Bounds on the charge dispersion of a superconducting island with Josephson energy cos φ − 12 cos 6φ

A superconducting island has H = 4(n − g)² + V in units of its charging energy e²/2C, with V = cos φ − 12 cos 6φ. The phase φ has period 2π, and n = −i d/dφ counts Cooper pairs, with no cut-off. The offset charge is g. Bound the charge dispersion, Δ, which is the ground energy at g = ½ minus that at g = 0.

Bounds, including derived ones, are rounded outwards (lower ones down, upper ones up). The relative width of Δ's interval comes from the printed numbers.

Gauging g away makes ψ periodic at g = 0 and antiperiodic at g = ½. Let E₀ be the lowest periodic level, and E₊ and E₋ the lowest even and odd antiperiodic ones, so that Δ = min(E₊, E₋) − E₀. In z = cos φ, V = −384z⁶ + 576z⁴ − 216z² + z + 12. Each of these states has the sign of a known function G, so μₜ = ∫zᵗ Gψ dφ are moments of a positive measure (Handy and Bessis). Write (H − E)Gh = GR, with primes for d/dz. Then ∫GRψ = 0 for h = zᵗ is their recursion, and their Hankel minors are nonnegative.
For E₀, with G = 1 and μ₀ = 1:
  R = (4z² − 4)h″ + 4zh′ + (−384z⁶ + 576z⁴ − 216z² + z + 12 − E)h
  −384μₜ₊₆ + 576μₜ₊₄ − 216μₜ₊₂ + μₜ₊₁ + [4(t² + 3) − E]μₜ − 4t(t − 1)μₜ₋₂ = 0
  μ₆ = (12 − E + μ₁ − 216μ₂ + 576μ₄)/384
  μ₇ = (16μ₁ − Eμ₁ + μ₂ − 216μ₃ + 576μ₅)/384
  μ₈ = (20 − 3E + 3μ₁ − 592μ₂ − 2Eμ₂ + 2μ₃ + 1296μ₄)/768
  μ₄μ₆ − μ₅² = (12μ₄ − Eμ₄ + μ₁μ₄ − 216μ₂μ₄ + 576μ₄² − 384μ₅²)/384 ≥ 0
For E₊, with G = cos(φ/2) and μ₀ = 1:
  R = (4z² − 4)h″ + (8z − 4)h′ + (−384z⁶ + 576z⁴ − 216z² + z + 13 − E)h
  −384μₜ₊₆ + 576μₜ₊₄ − 216μₜ₊₂ + μₜ₊₁ + [(4t² + 4t + 13) − E]μₜ − 4tμₜ₋₁ − 4t(t − 1)μₜ₋₂ = 0
  μ₆ = (13 − E + μ₁ − 216μ₂ + 576μ₄)/384
  μ₇ = (−4 + 21μ₁ − Eμ₁ + μ₂ − 216μ₃ + 576μ₅)/384
  μ₈ = (23 − 3E − 13μ₁ − 574μ₂ − 2Eμ₂ + 2μ₃ + 1296μ₄)/768
  μ₄μ₆ − μ₅² = (13μ₄ − Eμ₄ + μ₁μ₄ − 216μ₂μ₄ + 576μ₄² − 384μ₅²)/384 ≥ 0
For E₋, with G = sin(φ/2) and μ₀ = 1:
  R = (4z² − 4)h″ + (8z + 4)h′ + (−384z⁶ + 576z⁴ − 216z² + z + 13 − E)h
  −384μₜ₊₆ + 576μₜ₊₄ − 216μₜ₊₂ + μₜ₊₁ + [(4t² + 4t + 13) − E]μₜ + 4tμₜ₋₁ − 4t(t − 1)μₜ₋₂ = 0
  μ₆ = (13 − E + μ₁ − 216μ₂ + 576μ₄)/384
  μ₇ = (4 + 21μ₁ − Eμ₁ + μ₂ − 216μ₃ + 576μ₅)/384
  μ₈ = (23 − 3E + 19μ₁ − 574μ₂ − 2Eμ₂ + 2μ₃ + 1296μ₄)/768
  μ₄μ₆ − μ₅² = (13μ₄ − Eμ₄ + μ₁μ₄ − 216μ₂μ₄ + 576μ₄² − 384μ₅²)/384 ≥ 0

An h with R > 0 contradicts this, and so excludes E. For G = sin(φ/2) and E = −1,
  h = z⁶ − 0.2z⁵ − 1.6z⁴ + 0.2z³ + 0.67z² + 0.413
  h′ = 6z⁵ − z⁴ − 6.4z³ + 0.6z² + 1.34z
  h″ = 30z⁴ − 4z³ − 19.2z² + 1.2z + 1.34
  R = −384z¹² + 76.8z¹¹ + 1190.4z¹⁰ − 192z⁹ − 1394.88z⁸ + 159.4z⁷ + 754.728z⁶ − 47.6z⁵ − 181.032z⁴ + 3.47z³ + 15.452z² + 0.973z + 0.422
R is positive for −1 < z < 1, with minimum 0.043 at z ≈ −0.499. As h > 0 too, the local energy E + R/h exceeds E, and E₋ > −1 (Barta).
The table has the best bounds found as more moments are used, each with an exactly checked h. Diagonalization guides the search for E.

moments up to | E₀ | E₊ | E₋ | Δ | seconds
z⁶ | [−13.1, 12.9] | [−12.1, 13.9] | [−12.1, 14.0] | ≤ 27 | 0.1
z⁸ | [−12.2, 12.0] | [−10.7, 13.6] | [−11.6, 12.6] | ≤ 24.8 | 0.1
z¹⁰ | [−12.2, 12.0] | [−10.6, 13.6] | [−11.6, 12.6] | ≤ 24.8 | 0.1
z¹² | [−1.6, 0.5] | [0.1, 1.6] | [−0.7, 0.8] | ≤ 2.4 | 0.1
z¹⁶ | [−1.13, −0.1] | [0.4, 1.5] | [−0.55, 0.5] | ≤ 1.63 | 0.2
z²⁰ | [−0.628, −0.616] | [0.947, 0.960] | [−0.048, −0.036] | [0.568, 0.592] | 0.3
z²⁴ | [−0.62241, −0.62160] | [0.95331, 0.95353] | [−0.04242, −0.04225] | [0.57918, 0.58016] | 0.4
z²⁸ | [−0.622030, −0.621980] | [0.953402, 0.953455] | [−0.042365, −0.042314] | [0.579615, 0.579716] | 0.6

The last interval for Δ has a width of 1.7×10⁻⁴ times its midpoint. At g = ½ the ground state is odd about φ = 0 in this gauge, and the first excitation energy lies in [0.995716, 0.995820].

The same method gives Δ as the capacitance is scaled, with V and the unit of energy kept.

factor | Δ
0.5 | [1.53994, 1.54008]
1 | [0.579615, 0.579716]
2 | [0.1536209, 0.1536253]
3 | [0.049660, 0.049683]